Testing the harmonic approximation for a cosh-type well in three-dimensional hyperbolic space

(a) A particle in three-dimensional hyperbolic space of curvature −1 has H = −∇² + V with V = (1/4) cosh²r − sech²r (ħ²/2m = 1), where r is the distance from a fixed point. E₀ is its lowest energy. Let C be the estimate of E₀ from the harmonic approximation at the minimum of V. Prove or refute the claim E₀ ≥ C.
(b) As in (a), with V = 4 cosh²r − sech²r.

Bounds are rounded outwards (lower ones down, upper ones up), and in the proof C is rounded towards E₀. Gaps and percentages come from the rounded numbers as printed.

(a) The ground state has no node, so work among radial states. Here ∇²ψ = ψ″ + 2ψ′ coth r, with weight sinh²r. Put y = sech²r ∈ (0, 1], so that y′ = −2y tanh r, tanh²r = 1 − y and V = 1/(4y) − y.

V is least at r = 0, where V ≈ −3/4 + (5/4)r², a 3-dimensional oscillator. So C = −3/4 + 3√(5/4) = 3√5/2 − 3/4 < 2.605.

For real W(r), integrating ‖ψ′ + Wψ‖² by parts gives H = A†A + U, with A = d/dr + W and U = V + div W − W², where div W = W′ + 2W coth r. As A†A ≥ 0, E₀ ≥ inf U, and a number lies under U if the difference can be written with no negative term. With W = (a + by) tanh r, U = 1/(4y) + 2a − a² + (a² − 2ab + a − 1)y + (2ab − b² + 3b)y² + b²y³, and inf U is largest near a = 1.90 and b = −0.758. For W = (2 − 5y/6) tanh r,
  div W = 4 + 2y − 5y²/2 and W² = 4 − 22y/3 + 145y²/36 − 25y³/36
  U = 1/(4y) + 25y/3 − 235y²/36 + 25y³/36
  y(U − 79/30) = 1/4 − 79y/30 + 25y²/3 − 235y³/36 + 25y⁴/36 = (y − 1/5)²(1 − y)(50/9 − 25y/36) + (1/4)(y − 1/3)² + y/180 ≥ 0
so E₀ ≥ 79/30 > 2.633. That exceeds C, so the claim is true here.

Upper bound. The mean energy of any trial state is at least E₀. The state ψ = (sech r)^a has ⟨yⁿ⁺¹⟩/⟨yⁿ⟩ = 2(a + n − 1)/(2a + 2n + 1), and kinetic energy 3a²/(2a + 1). So ⟨H⟩ = 3a²/(2a + 1) + (2a − 1)/(8(a − 2)) − 2(a − 1)/(2a + 1), which has a minimum near a = 2.54, and a = 5/2 gives E₀ ≤ 25/8 + 1 − 1/2 = 29/8 = 3.625.

A more flexible state does better. Take ψ = (1 − 3y/4)φ with φ = sech³r, so that ψ′/φ = (15y/4 − 3) tanh r. Averaging over the normalized φ², ⟨yⁿ⁺¹⟩/⟨yⁿ⟩ = 2(n + 2)/(2n + 7), so ⟨1/y⟩ = 5/2, ⟨y⟩ = 4/7, ⟨y²⟩ = 8/21 and ⟨y³⟩ = 64/231. Then
  norm = ⟨1 − 3y/2 + 9y²/16⟩ = 1 − 6/7 + 3/14 = 5/14
  kinetic = ⟨9 − 63y/2 + 585y²/16 − 225y³/16⟩ = 9 − 18 + 195/14 − 300/77 = 159/154
  potential = ⟨1/(4y) − 3/8 − 55y/64 + 3y²/2 − 9y³/16⟩ = 5/8 − 3/8 − 55/112 + 4/7 − 12/77 = 215/1232
and E₀ ≤ (159/154 + 215/1232)/(5/14) = 1487/440 < 3.380.

So 2.633 ≤ E₀ ≤ 3.380, a gap of 19% of the zero-point energy (3.95). Numerically (uncertified) E₀ ≈ 3.2012. On the same scale the lower bound misses it by 14%, and the upper bounds 3.625 and 3.380 by 11% and 4.5%. C ≈ 2.6041 lies below the numerical E₀ by 15% of that scale.

(b) Put y = sech²r ∈ (0, 1], so that y′ = −2y tanh r, tanh²r = 1 − y and V = 4/y − y.

V is least at r = 0, where V ≈ 3 + 5r², a 3-dimensional oscillator. So C = 3 + 3√5 < 9.709.

With W = a tanh r, U = 4/y + 2a − a² + (a² + a − 1)y, and inf U is largest near a = 3.10. For W = 3 tanh r,
  div W = 6 + 3y and W² = 9 − 9y
  U = 4/y − 3 + 11y
  y(U − 41/4) = 4 − 53y/4 + 11y² = 11(y − 53/88)² + 7/704 ≥ 0
so E₀ ≥ 41/4 = 10.25. That exceeds C, so the claim is true here.

Upper bound. The state ψ = (sech r)^a has ⟨yⁿ⁺¹⟩/⟨yⁿ⟩ = 2(a + n − 1)/(2a + 2n + 1), and kinetic energy 3a²/(2a + 1). So ⟨H⟩ = 3a²/(2a + 1) + 2(2a − 1)/(a − 2) − 2(a − 1)/(2a + 1), which has a minimum near a = 4.06, and a = 4 gives E₀ ≤ 16/3 + 7 − 2/3 = 35/3 < 11.667.

A more flexible state does better. Take ψ = (1 − 5y/8)φ with φ = sech⁵r, so that ψ′/φ = (35y/8 − 5) tanh r. Averaging over the normalized φ², ⟨yⁿ⁺¹⟩/⟨yⁿ⟩ = 2(n + 4)/(2n + 11), so ⟨1/y⟩ = 3/2, ⟨y⟩ = 8/11, ⟨y²⟩ = 80/143 and ⟨y³⟩ = 64/143. Then
  norm = ⟨1 − 5y/4 + 25y²/64⟩ = 1 − 10/11 + 125/572 = 177/572
  kinetic = ⟨25 − 275y/4 + 4025y²/64 − 1225y³/64⟩ = 25 − 50 + 20125/572 − 1225/143 = 925/572
  potential = ⟨4/y − 5 + 9y/16 + 5y²/4 − 25y³/64⟩ = 6 − 5 + 9/22 + 100/143 − 25/143 = 553/286
and E₀ ≤ (925/572 + 553/286)/(177/572) = 677/59 < 11.475.

So 10.250 ≤ E₀ ≤ 11.475, a gap of 15% of the zero-point energy (8.42). Numerically (uncertified) E₀ ≈ 11.4228. On the same scale the lower bound misses it by 14%, and the upper bounds 11.667 and 11.475 by 2.9% and 0.62%. C ≈ 9.7082 lies below the numerical E₀ by 20% of that scale.